Three-index conditions on a few orbitals: triplet germylene (GeH₂), (6e, 6o)

The model geometry, chosen for the triplet, is C2v, with these bond lengths in Å: each Ge–H 1.54. Angle: H1–Ge–H2 120°. H is the Coulomb Hamiltonian of 6 electrons in the 6 natural orbitals of a ³B₁ CASSCF/cc-pVDZ solution, with 14 inner orbitals (7 a₁, 1 a₂, 3 b₁, 3 b₂) kept full. This finite model is defined by its integrals in double precision, and its lower bounds say nothing about the continuum.

Orbitals (C2v labels; main atomic weights):
1 (a₁): σ(Ge–H); Ge 4s 53%, H 1s 42%
2 (b₂): σ(Ge–H); H 1s 57%, Ge 4p 42%
3 (a₁): on Ge; Ge 4p 63%, Ge 4s 26%
4 (b₁): Ge 4pπ
5 (a₁): σ*(Ge–H); H 1s 45%, Ge 4p 31%
6 (b₂): σ*(Ge–H); Ge 4p 55%, H 1s 42%

The determinant Φ with occupations |221100⟩ and unpaired spins up lies at −2076.4262 hartree. E is H's lowest triplet eigenvalue, in millihartree (mEh) from there, and −E will be called the correlation energy. On which orbitals must T1 and T2′ be imposed to mend the DQG lower bound?

Energy bounds are rounded outwards (lower ones down, upper ones up). The gaps and percentages that follow come from the printed numbers.

⟨H⟩ is linear in the one- and two-electron density matrices (the moments), so its minimum under conditions that every state obeys is a lower bound, here certified in interval arithmetic. The minimizing moments are called the optimum. With annihilators a, occupations n = a†a and their total N, ⟨B†B⟩ ≥ 0 for any linear combination B of monomials aa (D), a†a† (Q) or a†a (G). For aaa (T1) or a†aa (T2), the three-electron terms cancel in ⟨B†B + BB†⟩ ≥ 0. T2′ is ⟨B†B + CC†⟩ ≥ 0, where C is of type a†aa and B adds single annihilators to it. With S_z = S = 1, the sum rules are ⟨X(N↑ − 4)⟩ = ⟨X(N↓ − 2)⟩ = ⟨XS₊⟩ = 0 for X = 1 or a†a.

Full CI (51 ³B₁ functions) gives a state Ψ with the leading weights |221100⟩ 0.970, |111111⟩ 0.0059, |201120⟩ 0.0051, |202110⟩ 0.0031, |121110⟩ 0.0027, |112101⟩ 0.0027 and occupations 1.981, 1.966, 1.002, 1.000, 0.031, 0.019. Ψ proves E ≤ −33.0315 and is numerically exact, so a lower bound's gap to that is its own slack. DQG gives E ≥ −35.09 in 0.2 s, a gap of 2.0585 mEh, or 6.2% of the correlation energy.

Restricted to k orbitals, T1 and T2′ are matrices with one row for each operator, or C(2k,3) + 2k C(2k,2) + 2k rows. The DQG optimum, with (uncertified) occupations 1.979, 1.963, 1.003, 1.000, 0.033, 0.022, violates them by over 10⁻⁵ on 5 of the 15 pairs, 18 of the 20 triples and 15 of the 15 quadruples of orbitals. An eigenvalue is the least value of a condition's mean square over B with coefficients of norm 1. Each line below adds the conditions on one of the most violated sets to DQG, or on all sets of a size at once, as separate matrices.
orbitals | rows | lowest eigenvalue | E ≥ | DQG gap closed
{3,4} | 32 | −0.00020 | −35.09 | 0%
{2,4} | 32 | −0.00018 | −35.09 | 0%
{1,3,5} | 116 | −0.0014 | −34.944 | 7.1%
{2,5,6} | 116 | −0.00065 | −35.08 | 0.5%
{1,3,6} | 116 | −0.00055 | −35.08 | 0.5%
{1,2,3,5} | 288 | −0.0033 | −34.452 | 31%
{2,3,5,6} | 288 | −0.0029 | −34.608 | 23%
{1,2,3,6} | 288 | −0.0021 | −34.633 | 22%
{1,3,5,6} | 288 | −0.0021 | −34.691 | 19%
all pairs | 480 | – | −35.08 | 0.5%
all triples | 2320 | – | −34.872 | 11%
all quadruples | 4320 | – | −34.021 | 52%

Now grow the best of those quadruples, 1, 2 [σ(Ge–H)], 3 [on Ge] and 5 [σ*(Ge–H)], by adding each time the orbital that exposes the lowest eigenvalue. The DQG optimum violates T1 on the set. Take B₁ = a₂↓a₂↑a₁↓, B₂ = a₅↓a₅↑a₁↓ and B₃ = a₅↑a₃↓a₁↓ (braces are anticommutators).
rounded mean of | Ψ | DQG
{B₁†, B₁} = n₁↓n₂↑n₂↓ + (1−n₁↓)(1−n₂↑)(1−n₂↓) = 1 − n₁↓ − n₂↑ − n₂↓ + n₁↓n₂↑ + n₁↓n₂↓ + n₂↑n₂↓ | 0.9703 | 0.9756
{B₂†, B₂} = n₁↓n₅↑n₅↓ + (1−n₁↓)(1−n₅↑)(1−n₅↓) | 0.0079 | 0.0057
{B₃†, B₃} = n₁↓n₃↓n₅↑ + (1−n₁↓)(1−n₃↓)(1−n₅↑) | 0.0054 | 0.0040
{B₁†, B₂} = [n₁↓ + (1−n₁↓)]a†₂↑a†₂↓a₅↓a₅↑ = a†₂↑a†₂↓a₅↓a₅↑ | −0.0707 | −0.0679
{B₁†, B₃} = [n₁↓ + (1−n₁↓)]a†₂↑a†₂↓a₅↑a₃↓ = a†₂↑a†₂↓a₅↑a₃↓ | −0.0548 | −0.0637
{B₂†, B₃} = −[n₁↓n₅↑ − (1−n₁↓)(1−n₅↑)]a†₅↓a₃↓ = (1 − n₁↓ − n₅↑)a†₅↓a₃↓ | 0.0023 | 0.0019
For B = B₁ + 6B₂ + 7B₃, the last column gives ⟨B†B + BB†⟩ = 0.9756 + 36×0.0057 + 49×0.0040 − 12×0.0679 − 14×0.0637 + 84×0.0019 = −0.1702, against 0.0969 in Ψ.
The DQG optimum violates T2′ on the set. Take B₁ = a†₅↓a₂↓a₁↓, B₂ = a†₃↓a₂↓a₁↓ and B₃ = a†₂↑a₅↑a₁↓.
rounded mean of | Ψ | DQG
{B₁†, B₁} = n₁↓n₂↓(1−n₅↓) + (1−n₁↓)(1−n₂↓)n₅↓ = n₅↓ + n₁↓n₂↓ − n₁↓n₅↓ − n₂↓n₅↓ | 0.9705 | 0.9750
{B₂†, B₂} = n₁↓n₂↓(1−n₃↓) + (1−n₁↓)(1−n₂↓)n₃↓ | 0.9706 | 0.9743
{B₃†, B₃} = n₁↓(1−n₂↑)n₅↑ + (1−n₁↓)n₂↑(1−n₅↑) | 0.0094 | 0.0066
{B₁†, B₂} = −[n₁↓n₂↓ − (1−n₁↓)(1−n₂↓)]a†₃↓a₅↓ = (1 − n₁↓ − n₂↓)a†₃↓a₅↓ | −0.0001 | −0.0004
{B₁†, B₃} = [n₁↓ + (1−n₁↓)]a†₂↑a†₂↓a₅↓a₅↑ = a†₂↑a†₂↓a₅↓a₅↑ | −0.0707 | −0.0679
{B₂†, B₃} = −[n₁↓ + (1−n₁↓)]a†₂↑a†₂↓a₅↑a₃↓ = −a†₂↑a†₂↓a₅↑a₃↓ | 0.0548 | 0.0637
For B = B₁ − B₂ + 12B₃, the last column gives ⟨B†B + BB†⟩ = 0.9750 + 0.9743 + 144×0.0066 + 2×0.0004 − 24×0.0679 − 24×0.0637 = −0.2579, against 0.2829 in Ψ. With 288 rows on {1,2,3,5} (0.4 s), E ≥ −34.452: 31% of the DQG gap is closed.

Adding orbital 4 or 6 would expose an eigenvalue of −0.0015 or −0.0039, so 6 [σ*(Ge–H)] is next. The previous optimum violates T1 on the enlarged set. For B = a₆↑a₂↓a₁↓, {B†, B} = n₁↓n₂↓n₆↑ + (1−n₁↓)(1−n₂↓)(1−n₆↑) = 1 − n₁↓ − n₂↓ − n₆↑ + n₁↓n₂↓ + n₁↓n₆↑ + n₂↓n₆↑ has the mean 0.0004 in Ψ, but −0.0011 in that optimum.
The previous optimum violates T2′ on the enlarged set. Take B₁ = a†₃↓a₆↑a₁↓, B₂ = a†₅↓a₆↑a₁↓ and B₃ = a†₆↓a₆↑a₂↓.
rounded mean of | Ψ | optimum
{B₁†, B₁} = n₁↓(1−n₃↓)n₆↑ + (1−n₁↓)n₃↓(1−n₆↑) = n₃↓ − n₁↓n₃↓ + n₁↓n₆↑ − n₃↓n₆↑ | 0.0075 | 0.0063
{B₂†, B₂} = n₁↓(1−n₅↓)n₆↑ + (1−n₁↓)n₅↓(1−n₆↑) | 0.0076 | 0.0061
{B₃†, B₃} = n₂↓n₆↑(1−n₆↓) + (1−n₂↓)(1−n₆↑)n₆↓ | 0.0062 | 0.0046
{B₁†, B₂} = −[n₁↓n₆↑ − (1−n₁↓)(1−n₆↑)]a†₅↓a₃↓ = (1 − n₁↓ − n₆↑)a†₅↓a₃↓ | 0.0002 | 0.0004
{B₁†, B₃} = −[n₆↑ + (1−n₆↑)]a†₁↓a†₆↓a₃↓a₂↓ = −a†₁↓a†₆↓a₃↓a₂↓ | 0.0034 | 0.0037
{B₂†, B₃} = −[n₆↑ + (1−n₆↑)]a†₁↓a†₆↓a₅↓a₂↓ = −a†₁↓a†₆↓a₅↓a₂↓ | −0.0048 | −0.0047
For B = B₁ − B₂ − 2B₃, the last column gives ⟨B†B + BB†⟩ = 0.0063 + 0.0061 + 4×0.0046 − 2×0.0004 − 4×0.0037 − 4×0.0047 = −0.0036, against 0.0067 in Ψ. With 580 rows on {1,2,3,5,6} (0.6 s), E ≥ −33.0789: 98% of the DQG gap is closed.

Orbital 4 [Ge 4pπ] comes last. The previous optimum violates T1 on the enlarged set. For B = a₅↑a₄↓a₄↑, {B†, B} = n₄↑n₄↓n₅↑ + (1−n₄↑)(1−n₄↓)(1−n₅↑) = 1 − n₄↑ − n₄↓ − n₅↑ + n₄↑n₄↓ + n₄↑n₅↑ + n₄↓n₅↑ has the rounded mean 0.00000 in Ψ, but −0.00005 in that optimum.
The previous optimum violates T2′ on the enlarged set. For B = a†₂↑a₄↓a₄↑, {B†, B} = (1−n₂↑)n₄↑n₄↓ + n₂↑(1−n₄↑)(1−n₄↓) = n₂↑ − n₂↑n₄↑ − n₂↑n₄↓ + n₄↑n₄↓ has the rounded mean 0.00000 in Ψ, but −0.00005 in that optimum. With 1,024 rows on {1,2,3,4,5,6} (1.4 s), E ≥ −33.0345: 99.9% of the DQG gap is closed, and 0.0030 mEh (0.0091% of the correlation energy) is left.

Leaving one orbital out loses part of the full gain, from DQG to T1 and T2′ on all orbitals:
orbital | occupation in Ψ | E ≥ | share of the full gain lost
1 [σ(Ge–H)] | 1.981 | −34.389 | 66%
2 [σ(Ge–H)] | 1.966 | −34.326 | 63%
3 [on Ge] | 1.002 | −34.579 | 75%
4 [Ge 4pπ] | 1.000 | −33.0789 | 2.2%
5 [σ*(Ge–H)] | 0.031 | −34.528 | 73%
6 [σ*(Ge–H)] | 0.019 | −34.138 | 54%

So 5 of the 6 orbitals, with 57% of the rows, bring 98% of what all 6 gain.